The ground-state spin of Fe₈Cr₈ as a Möbius ladder with 8 rungs

Sites 1, 3, 5, 7, 9, 11, 13, 15 are Fe³⁺ (s = 5/2); sites 2, 4, 6, 8, 10, 12, 14, 16 are Cr³⁺ (s = 3/2). H = Σ J Sᵢ·Sⱼ over 24 bonds (model values, cm⁻¹):
J = 20 on 1–2, 1–16, 2–3, 3–4, 4–5, 5–6, 6–7, 7–8, 8–9, 9–10, 10–11, 11–12, 12–13, 13–14, 14–15, 15–16
J = 12 on 2–10, 4–12, 6–14, 8–16
J = 10 on 1–9, 3–11, 5–13, 7–15
Without diagonalizing, which total spin from 0 to 32 has the least energy E(S)? M is the total Sᶻ.

Bounds are rounded outwards (lower ones down, upper ones up). Differences and the percentage come from the printed bounds.

Lieb–Mattis fails on the loop 1–2–3–4–5–6–7–8–9–1, with its 9 antiferromagnetic bonds. A best collinear state turns 2, 4, 6, 8, 9, 11, 13, 15 down and frustrates 1–16, 8–9, for an energy −1558 + 2×150 = −1258 and |M| = 0. A matrix-product state certifies E(0) ≤ −1685.4. Any sector with a lower bound above that is out.

Split H − 51M into solvable pieces and their symmetry images, whose minima add up to a lower bound. S(A) sums the spins on the sites A, and a ⊗ b → c gives the sizes of two spins and of their sum. M′ is a piece's own M:
  7 S₁·S₉ − 21M′ is least at 5/2 ⊗ 5/2 → 2: 7×(−5.75) − 21×2 = −82.25; likewise S₃·S₁₁, S₅·S₁₃ and S₇·S₁₅
  14 S₁·S(2,16) − 21M′ is least at 5/2 ⊗ 3 → 1/2: 14×(−10) − 21×(1/2) = −150.5 [8 images]
  4.5 S₂·S(1,3,10) is least at 3/2 ⊗ 13/2 → 5: 4.5×(−11.25) = −50.625 [8 images]
  1.5 S(1,8)·S(9,16) − 4.5M′ is least at 4 ⊗ 4 → 2: 1.5×(−17) − 4.5×2 = −34.5 [8 images]
Bonds in several pieces get their full J: 14 + 4.5 + 1.5 = 20 on 1–2; 7 + 2×1.5 = 10 on 1–9; 2×4.5 + 2×1.5 = 12 on 2–10 (and bonds equivalent by symmetry). The pieces' fields total 2×21 + 2×4.5 = 51 on every site. The sum is −4×82.25 − 8×150.5 − 8×50.625 − 8×34.5 = −2214, so at M = S, E(S) ≥ −2214 + 51S. That reaches −1685.4 at S ≈ 10.36, and excludes S ≥ 11.

A moment bound minimizes ⟨H⟩ requiring only ⟨O†O⟩ ≥ 0 for spin polynomials O of a given degree (at degree 3, scalars and vectors on connected sites), and that S² acts as S(S+1) in the moments used. Optimality adds two facts about a sector's lowest state: ⟨[H, Sᵢ·Sⱼ×Sₖ]⟩ = 0, and ⟨[O, [H, O]]⟩ ≥ 0 for O = Σ c Sᵢ·Sⱼ. Certified bounds on E(S) (costs are for S = 0), with a dash where one wasn't run:
S | multiplets | degree 1 (12 moments, <0.1 s) ≥ | degree 2 (518, 0.7 s) ≥ | + optimality (518, 1 s) ≥ | + degree 3 (1729, 6 s) ≥ | trial ≤
0 | 1.1×10⁸ | −2223.5 | −1703.9 | −1699.3 | −1688.5 | −1685.4
1 | 3.1×10⁸ | −2218.1 | −1699.0 | −1694.3 | −1683.7 | −1676.5
2 | 4.9×10⁸ | −2207.1 | −1688.9 | −1684.1 | – | –
3 | 6.3×10⁸ | −2190.6 | −1673.4 | – | – | –
4 | 7.3×10⁸ | −2168.6 | −1652.3 | – | – | –
5 | 7.7×10⁸ | −2141.0 | −1625.5 | – | – | –
6 | 7.7×10⁸ | −2107.8 | −1592.9 | – | – | –
7 | 7.3×10⁸ | −2068.9 | −1554.3 | – | – | –
8 | 6.6×10⁸ | −2024.3 | −1509.7 | – | – | –
9 | 5.7×10⁸ | −1973.8 | −1458.8 | – | – | –
10 | 4.7×10⁸ | −1917.5 | −1401.7 | – | – | –
The spins not listed are already excluded.

Degree 1 removes none; degree 2 removes S = 3 to 10; optimality removes S = 2; degree 3 removes S = 1. E(0) is enclosed to 3.1 cm⁻¹ (0.18% of 1685.4). So the ground state has S = 0, as the collinear state suggests. The lowest level of another spin lies between −1684.1 + 1685.4 = 1.3 and −1676.5 + 1688.5 = 12 cm⁻¹ higher.

Uncertified, symmetrized ⟨Sᵢ·Sⱼ⟩ at S = 0 in the last relaxation (trial state in brackets), for one bond of each symmetry class: −4.06 (−4.05) on 1–2, −6.99 (−6.99) on 1–9, −2.29 (−2.29) on 2–10.